Handy–Bessis bounds for a linear rotor in the potential −5 cos θ − 3 cos²θ + 25 cos⁴θ, with M = 0

A linear rigid rotor at an angle θ to a field has H = J² + V, with V = −5 cos θ − 3 cos²θ + 25 cos⁴θ, in units of its rotational constant. Its angular momentum about the field is M = 0, and J is not truncated. Bound the lowest level of this sector, E₀.

Bounds, including derived ones, are rounded outwards (lower ones down, upper ones up). Widths and widening factors come from the printed numbers.

Let z = cos θ, with a prime for d/dz. The lowest state has no node, so μₜ = ∫zᵗψ dz are the moments of a positive measure. For a test function h, (H − E)h = R with
  R = (z² − 1)h″ + 2zh′ + (25z⁴ − 3z² − 5z − E)h.
At E = E₀, ∫Rψ dz = 0. Taking h = zᵗ gives
  25μₜ₊₄ − 3μₜ₊₂ − 5μₜ₊₁ + [t(t + 1) − E]μₜ − t(t − 1)μₜ₋₂ = 0
With μ₀ = 1, in terms of E, μ₁, μ₂ and μ₃,
  μ₄ = 0.04E + 0.2μ₁ + 0.12μ₂
  μ₅ = −0.08μ₁ + 0.04Eμ₁ + 0.2μ₂ + 0.12μ₃
  μ₆ = (50 + 3E + 15μ₁ − 141μ₂ + 25Eμ₂ + 125μ₃)/625
  μ₇ = (5E + 169μ₁ + 3Eμ₁ + 30μ₂ − 291μ₃ + 25Eμ₃)/625

Their Hankel matrix must be positive, also when weighted by 1 − z². For instance,
  μ₂μ₄ − μ₃² = 0.04Eμ₂ + 0.2μ₁μ₂ + 0.12μ₂² − μ₃² ≥ 0
Where that fails, some h has R > 0, which the integral above forbids at E₀. At E = 0,
  h = −z⁴ − 30z³ − 20z² + 30z + 40
  h′ = −4z³ − 90z² − 40z + 30
  h″ = −12z² − 180z − 40
  R = −25z⁸ − 750z⁷ − 497z⁶ + 845z⁵ + 1190z⁴ − 350z³ − 378z² + 40z + 40
R is positive for −1 < z < 1, with minimum 6.8 at z ≈ −0.389. As h > 0 too, the local energy E + R/h exceeds E, and E₀ > 0 (Barta).
At E = 0.94,
  h = z⁶ − 1.3z⁴ − z³ − 0.66z² + z + 1.31
  h′ = 6z⁵ − 5.2z³ − 3z² − 1.32z + 1
  h″ = 30z⁴ − 15.6z² − 6z − 1.32
  R = 25z¹⁰ − 35.5z⁸ − 30z⁷ + 28.46z⁶ + 34.5z⁵ − 15.048z⁴ − 10.76z³ + 3.3304z² + 0.51z + 0.0886
R is positive for −1 < z < 1, with minimum 0.041 at z ≈ 0.571. Also h > 0, so E₀ > 0.94.
At E = 5,
  h = z² − 0.3z − 0.8
  h′ = 2z − 0.3
  h″ = 2
  R = 25z⁶ − 7.5z⁵ − 23z⁴ − 4.1z³ + 4.9z² + 4.9z + 2
R is positive for −1 < z < 1, with minimum 0.43 at z ≈ −0.553. Here h changes sign at z ≈ −0.757. Kept only where h < 0, so that hR < 0, the test function is a trial state of energy below E, so E₀ < 5.
At E = 1.18,
  h = z⁸ − 30z⁷ − 60z⁶ + 29z⁵ + 88.3z⁴ + 78z³ + 62z² − 88.34z − 105.9
  h′ = 8z⁷ − 210z⁶ − 360z⁵ + 145z⁴ + 353.2z³ + 234z² + 124z − 88.34
  h″ = 56z⁶ − 1260z⁵ − 1800z⁴ + 580z³ + 1059.6z² + 468z + 124
  R = 25z¹² − 750z¹¹ − 1503z¹⁰ + 810z⁹ + 2608.32z⁸ + 518.4z⁷ − 1365.1z⁶ − 788.22z⁵ + 238.306z⁴ + 218.98z³ − 1.36z² − 10.9388z + 0.962
R is positive for −1 < z < 1, with minimum 0.018 at z ≈ 0.668. Here h < 0, so the local energy E + R/h is below E, and E₀ < 1.18.
The table has the best bounds found as more moments are used, each with an exactly checked h. Diagonalization guides the search for E. The interval's width is relative to the first excitation energy in this sector, E₁ − E₀ ≈ 6.29.

moments up to | matrix size | E₀ | width | seconds
z⁴ | 3 | [−1.9, 27.1] | 4.6 | 0.04
z⁶ | 4 | [−1.2, 3.7] | 0.78 | 0.04
z⁸ | 5 | [0.4, 1.8] | 0.22 | 0.04
z¹⁰ | 6 | [0.99, 1.32] | 0.052 | 0.05
z¹² | 7 | [1.098, 1.163] | 0.010 | 0.06
z¹⁴ | 8 | [1.1243, 1.1292] | 7.8×10⁻⁴ | 0.06
z¹⁶ | 9 | [1.1263, 1.1276] | 2.1×10⁻⁴ | 0.08
z²⁰ | 11 | [1.1269616, 1.1269714] | 1.6×10⁻⁶ | 0.1
z²⁴ | 13 | [1.12696638, 1.12696644] | 9.5×10⁻⁹ | 0.1

With moments up to z¹⁰: leaving out the matrix weighted by 1 − z² widens the interval to [0.99, 1.8], by a factor of 2.5.

Let E* be the lowest level for M = 1. With test functions (1 − z²)^(1/2) h,
  R = (z² − 1)h″ + 4zh′ + (25z⁴ − 3z² − 5z + 2 − E)h
  25μₜ₊₄ − 3μₜ₊₂ − 5μₜ₊₁ + [(t + 1)(t + 2) − E]μₜ − t(t − 1)μₜ₋₂ = 0
  μ₄ = −0.08 + 0.04E + 0.2μ₁ + 0.12μ₂
  μ₅ = −0.24μ₁ + 0.04Eμ₁ + 0.2μ₂ + 0.12μ₃
  μ₆ = (44 + 3E + 15μ₁ − 291μ₂ + 25Eμ₂ + 125μ₃)/625
At E = 2.35,
  h = z⁶ − 0.4z⁵ − 2z⁴ − z³ − 0.47z² + 1.9z + 2.47
  h′ = 6z⁵ − 2z⁴ − 8z³ − 3z² − 0.94z + 1.9
  h″ = 30z⁴ − 8z³ − 24z² − 6z − 0.94
  R = 25z¹⁰ − 10z⁹ − 53z⁸ − 28.8z⁷ + 49.9z⁶ + 44.64z⁵ − 17.14z⁴ − 13z³ + 2.5545z² + 0.585z + 0.0755
R is positive for −1 < z < 1, with minimum 0.010 at z ≈ 0.442. Also h > 0, so E* > 2.35.
At E = 2.8,
  h = z⁴ + z³ + 0.6z² − 1.4z − 1.7
  h′ = 4z³ + 3z² + 1.2z − 1.4
  h″ = 12z² + 6z + 1.2
  R = 25z⁸ + 25z⁷ + 12z⁶ − 43z⁵ − 22.1z⁴ + 18.4z³ + 5.62z² − 1.98z + 0.16
R is positive for −1 < z < 1, with minimum 0.029 at z ≈ 0.122. Here h changes sign at z ≈ −0.909, so E* < 2.8.
Moments up to z²⁴ put E* in [2.49041813, 2.49041815], and E* − E₀ in [1.36345169, 1.36345177].